A donor in a parabolic dot

The confinement has ω_x = 2, ω_y = 2 and ω_z = 0.25. In effective atomic units and without spin, H = ½p² + 2x² + 2y² + 0.03125z² − 1/r. Enclose E, the lowest level with L_z = m = 2 and even parity under z → −z, in the 3D continuum.

Bounds, including intermediate ones, are rounded outwards (lower ones down, upper ones up), and each ε up to which W ≥ 0 is proved is rounded down. Gaps and percentages come from the printed numbers.

Expanded, H = H₀ − 1/r with H₀ = ½p² + 2ρ² + 0.03125z², where ρ² = x² + y². Its transverse frequency is 2. Its spectrum in the sector starts at E₀ = 3·2 + 0.5·0.25 = 6.125.

Dropping the harmonic terms leaves the Coulomb level n = 3, so E ≥ −1/18. The tangent 2ρ² ≥ 3.9191 − 1.92/ρ² turns |m| = 2 into 0.4 and n into 1.4, so dropping the well in z, E ≥ 3.6639. Giving 0.065p² to the attraction puts its level n = 3 at −(1/18)/0.13. Then H₀ − 0.065p² starts at 6.125·√0.87 ≥ 5.7130. Together, E ≥ 5.2856. From above, the trial function r² e^(−λr) with nℓ = 3d has ⟨H⟩ = 0.5λ² − (1/3)λ + 24.0625/λ², and λ = 2.7 gives E ≤ 6.0458.

To prove E ≥ ε, show that H − ε has no negative eigenvalue. For a share t of the kinetic energy, write H − ε = [t(p² + λ²)/2 − 1/r] + W. The bracket is diagonal in the Sturmians, which are Coulomb functions with the common exponent λ and ⟨1/r⟩ = 1. Its entries are tλn − 1, with n = radial nodes + ℓ + 1, so only the first few are negative. If W ≥ 0, then W ≥ WP(PWP)⁻¹PW for any projector P (Aronszajn), and with P on a few Sturmians that leaves a finite matrix. For one function φ, with w = ⟨s, Wφ⟩ on each Sturmian s, the determinant changes sign, so that one negative eigenvalue is lifted, if ⟨φ, Wφ⟩ + Σw²/(tλn − 1) < 0. Sturmians left out of a table have w = 0.

Take t = 0.103, λ = 3 and ε = 5.337. Then H₀ − 0.0515p² starts at 6.125·√0.897 ≥ 5.8009. That is at least ε + tλ²/2 = 5.8005, so W ≥ 0. For the single Sturmian φ with nℓ = 3d,
  Wφ = [8.073/r − 9.837 + 2ρ² + 0.03125z²]φ.
The table has each operator's element between s and φ at λ = 1. By scaling, w is their sum with the weights −9.837/3 = −3.279, 2/3³ ≈ 0.074074 and 0.03125/3³ ≈ 0.0011574, plus 8.073 for s = φ.
s (nℓ) | overlap | ρ² | z² | w | tλn − 1 | w²/(tλn − 1)
3d | 3 | 36 | 6 | 0.9096 | −0.073 | −11.33
4d | −√6/2 | −18√6 | −3√6 | 0.7415 | 0.236 | 2.330
5d | 0 | 36√21/7 | 6√21/7 | 1.750 | 0.545 | 5.619
5g | 0 | −30√7/7 | 30√7/7 | −0.8268 | 0.545 | 1.254
6d | 0 | −9√14/7 | −3√14/14 | −0.3573 | 0.854 | 0.1495
6g | 0 | 3√70/7 | −3√70/7 | 0.2615 | 0.854 | 0.08007
The last column and ⟨φ, Wφ⟩ = 0.9096 add up to −0.99 < 0. That lifts the bracket's only negative entry, so E ≥ 5.337.

Now P takes all Sturmians with n ≤ N. The upper bound is Rayleigh–Ritz's in the same shells, with its own λ, and both are checked in interval arithmetic.
N | functions | λ | t | lower | upper | gap/binding | seconds, given λ
3 | 1 | 3 | 0.103 | 5.337 | 6.05 | 0.99 | 0.03
4 | 2 | 4 | 0.069 | 5.351 | 5.77 | 0.58 | 0.02
5 | 4 | 3 | 0.099 | 5.368 | 5.54 | 0.24 | 0.02
7 | 9 | 5 | 0.0472 | 5.388 | 5.448 | 0.084 | 0.02
9 | 16 | 5 | 0.0463 | 5.4019 | 5.418 | 0.022 | 0.03
12 | 30 | 5 | 0.04605 | 5.40651 | 5.4093 | 0.0039 | 0.03
16 | 56 | 4 | 0.06459 | 5.407140 | 5.40732 | 2.5e-4 | 0.06
22 | 110 | 5 | 0.04601 | 5.4071679 | 5.4071757 | 1.1e-5 | 0.1
30 | 210 | 5 | 0.04601 | 5.40717313 | 5.40717329 | 2.2e-7 | 0.4
The binding energy obeys 0.71782671 ≤ E₀ − E ≤ 0.71782687, and relative gaps use its lower end. The earlier lower bounds fall short of the best upper one by 761% (free atom), 243% (tangent), 17% (shared kinetic energy) and 9.8% (one-function projection).

Keeping only the lowest angular momenta, at N = 22 and the same λ, with t searched afresh:
max ℓ | its weight in ψ at N = 30 (uncertified) | lower | upper
2 | 0.8320 | 5.362 | 5.66
4 | 0.1334 | 5.396 | 5.473
6 | 0.0272 | 5.4038 | 5.427
8 | 0.0058 | 5.40620 | 5.4132
10 | 0.0012 | 5.40688 | 5.4090

At N = 22 and λ = 5, a small t leaves more Sturmians with tλn < 1, and a large t makes W ≥ 0 fail sooner:
t | 1/(tλ) | W ≥ 0 is proved up to ε = | lower
0.005 | 40.0 | 6.0471 | none found
0.01 | 20.0 | 5.9692 | 5.4056
0.03 | 6.67 | 5.6574 | 5.407118
0.04601 | 4.35 | 5.4073 | 5.4071679
0.092 | 2.17 | 4.6864 | 4.686

The best Ritz function's moments (uncertified), with the first trial's in brackets, are ⟨1/r⟩ ≈ 0.764 (0.900), ⟨ρ²⟩ ≈ 1.43 (1.65) and ⟨z²⟩ ≈ 0.974 (0.274).

Other levels, bounded the same way:
sector | level | lower | upper | level − E ≥ | ≤
m = 0, even in z | 1 | 0.73294 | 0.73300 | −4.67424 | −4.67417
m = 0, odd in z | 1 | 1.79179 | 1.79181 | −3.61539 | −3.61536
m = 1, even in z | 1 | 3.23816 | 3.23817 | −2.16902 | −2.16900

The sector's lowest level of H + gρ² is concave in g, and its slope is the mean ⟨ρ²⟩. So the chords between lower bounds at ±g and E ≤ 5.40717329 enclose that mean.
g | lower at g | lower at −g | mean ≥ | ≤
0.6 | 6.21175756 | 4.47411916 | 1.34 | 1.56
0.06 | 5.49248200 | 5.32061497 | 1.421 | 1.443
0.006 | 5.41575936 | 5.39857445 | 1.4310 | 1.4332